SU(4) electrons at fillings 1/2, 2/3 and 5/2 of the lowest Landau level, between two metal gates

Electrons with four degenerate flavours on the infinite plane are confined to the lowest Landau level, with ν particles per flux quantum. Lengths are in magnetic lengths ℓ, and energies in e²/ℓ. Metal planes lie at distance 0.5 on both sides. The pair potential is v(r) = Σⱼ (−1)ʲ/√(r² + j²), summed over all integers j, with transform v̂(k) = 2π tanh(0.5k)/k. We bound ε, the least interaction energy per particle less the uniform mean field, over all flavour states, in this projected model.

Bounds are rounded outwards: lower ones and their terms down, and upper ones (the trial states' energies) up. Gaps and percentages come from the printed numbers.

The guiding centres Rⱼ have a structure factor s = ⟨|Σⱼ exp(ik·Rⱼ)|²⟩/N ≥ 0, averaged over angles and without the mean density's peak. Write x = k² and [f] = ∫s f exp(−x/2) dx. A particle has on average aₘ = 2ν − 2(−1)ᵐ + [Lₘ] ≥ 0 partners of relative angular momentum m, with Laguerre's Lₘ(x). Swapping a pair's flavours gives −(−1)ᵐ, so the SU(4) generators' structure factor, also nonnegative, has moments [Lₘ]′ = 15/2 − (5/4)aₘ for even m and −15/2 + (3/4)aₘ for odd m. Pairs of holes can't be negative in number either, so aₘ ≥ 20 − 40/ν for odd m and 12 − 24/ν for even m. With U = v̂/(4π), ε = ε₀ + [U]/2, where ε₀ = −½∫U exp(−x/2) dx = −0.21916, rounded down. Since s ≥ 0, any W ≤ U has [W] ≤ [U], and any Y ≥ 0 has [Y] ≥ 0. A certificate is a W whose moment the constraints bound from below. Interval arithmetic proves each inequality for all x > 0.

ν = 1/2.
W = 0.222L₀ + 0.011L₁ = 0.233 − 0.011x ≤ U

x | 0.5 | 1 | 2 | 4 | 7 | 10 | 15
U | 0.2401 | 0.2311 | 0.2153 | 0.1904 | 0.1639 | 0.1453 | 0.1238
W | 0.2275 | 0.2220 | 0.2110 | 0.1890 | 0.1560 | 0.1230 | 0.0680

So [W] = 0.422 − 0.466ν + 0.222a₀ + 0.011a₁, and ε ≥ −0.21916 + 0.09450 = −0.12466.

ν = 2/3.
W = 0.2126L₀ + 0.0082L₁ = 0.2208 − 0.0082x ≤ U

x | 0.5 | 1 | 2 | 4 | 6 | 10 | 15
U | 0.2401 | 0.2311 | 0.2153 | 0.1904 | 0.1717 | 0.1453 | 0.1238
W | 0.2167 | 0.2126 | 0.2044 | 0.1880 | 0.1716 | 0.1388 | 0.0978

So [W] = 0.4088 − 0.4416ν + 0.2126a₀ + 0.0082a₁, and ε ≥ −0.21916 + 0.05720 = −0.16196.

ν = 5/2. No short certificate was found that gains much.

Upper bounds come from Hartree–Fock states with full flavours and one partly filled. Uniform occupation f of a flavour gives its particles fε₀. One crystal that converged poorly is left out.

State | ν = 1/2 | ν = 2/3 | ν = 5/2
uniform occupation | −0.1095 | −0.1461 | −0.1972
stripes | −0.1149 (period 3.7) | −0.1491 (period 3.7) | −0.1983 (period 3.7)
triangular Wigner crystal | −0.1156 | −0.1500 (of holes) | −0.1984
triangular crystal of 2-particle bubbles | −0.1137 | – | −0.1980

Optimized lower bounds follow, first from the pair constraints up to a given m, and last with one group of them left out.

Constraints | ν = 1/2 | ν = 2/3 | ν = 5/2 | Time
s ≥ 0 alone | −0.2192 | −0.2192 | −0.2192 | –
m ≤ 1 | −0.1240 | −0.1620 | −0.2192 | 0.03 s
m ≤ 3 | −0.1240 | −0.1620 | −0.2192 | 0.04 s
m ≤ 5 | −0.1240 | −0.1618 | −0.2192 | 0.04 s
m ≤ 7 | −0.1240 | −0.1618 | −0.2192 | 0.05 s
m ≤ 11 | −0.1239 | −0.1618 | −0.2192 | 0.08 s
m ≤ 15 | −0.1239 | −0.1618 | −0.2192 | 0.1 s
m ≤ 19 | −0.1239 | −0.1618 | −0.2192 | 0.2 s
m ≤ 19 without aₘ ≥ 0 | −0.2192 | −0.2192 | −0.2192 | –
m ≤ 19 without the flavour channel | −0.1239 | −0.1618 | −0.2192 | –
m ≤ 19 without hole pairs | – | – | −0.2192 | –

With gaps relative to the best trial energy:
At ν = 1/2, −0.1239 ≤ ε ≤ −0.1156 (7.2%); at maximal polarization, the pair constraints of the one partly filled flavour give ε ≥ −0.1229.
At ν = 2/3, −0.1618 ≤ ε ≤ −0.1500 (7.9%); at maximal polarization, the pair constraints of the one partly filled flavour give ε ≥ −0.1512.
At ν = 5/2, −0.2192 ≤ ε ≤ −0.1984 (10%); at maximal polarization, the pair constraints of the one partly filled flavour give ε ≥ −0.1999.

The first amplitudes at the relaxations' optima are uncertified, and 0 means under 0.0005. They're left out for ν = 5/2.

m | 0 | 1 | 2 | 3 | 4 | 5 | 6 | 7
pseudopotential Vₘ | 0.232 | 0.0150 | 0.00206 | 0.000387 | 0.0000881 | 0.0000230 | 6.69×10⁻⁶ | 2.11×10⁻⁶
ν = 1/2: aₘ with pair constraints | 0 | 0 | 0.18 | 4.75 | 0.98 | 0 | 0 | 0
in the best trial state | 0 | 1.17 | 0 | 2.58 | 0 | 1.99 | 0 | 1.50
ν = 2/3: aₘ with pair constraints | 0 | 0 | 4.56 | 1.26 | 0 | 0 | 0 | 1.56
in the best trial state | 0 | 2.14 | 0 | 2.70 | 0 | 3.04 | 0 | 2.76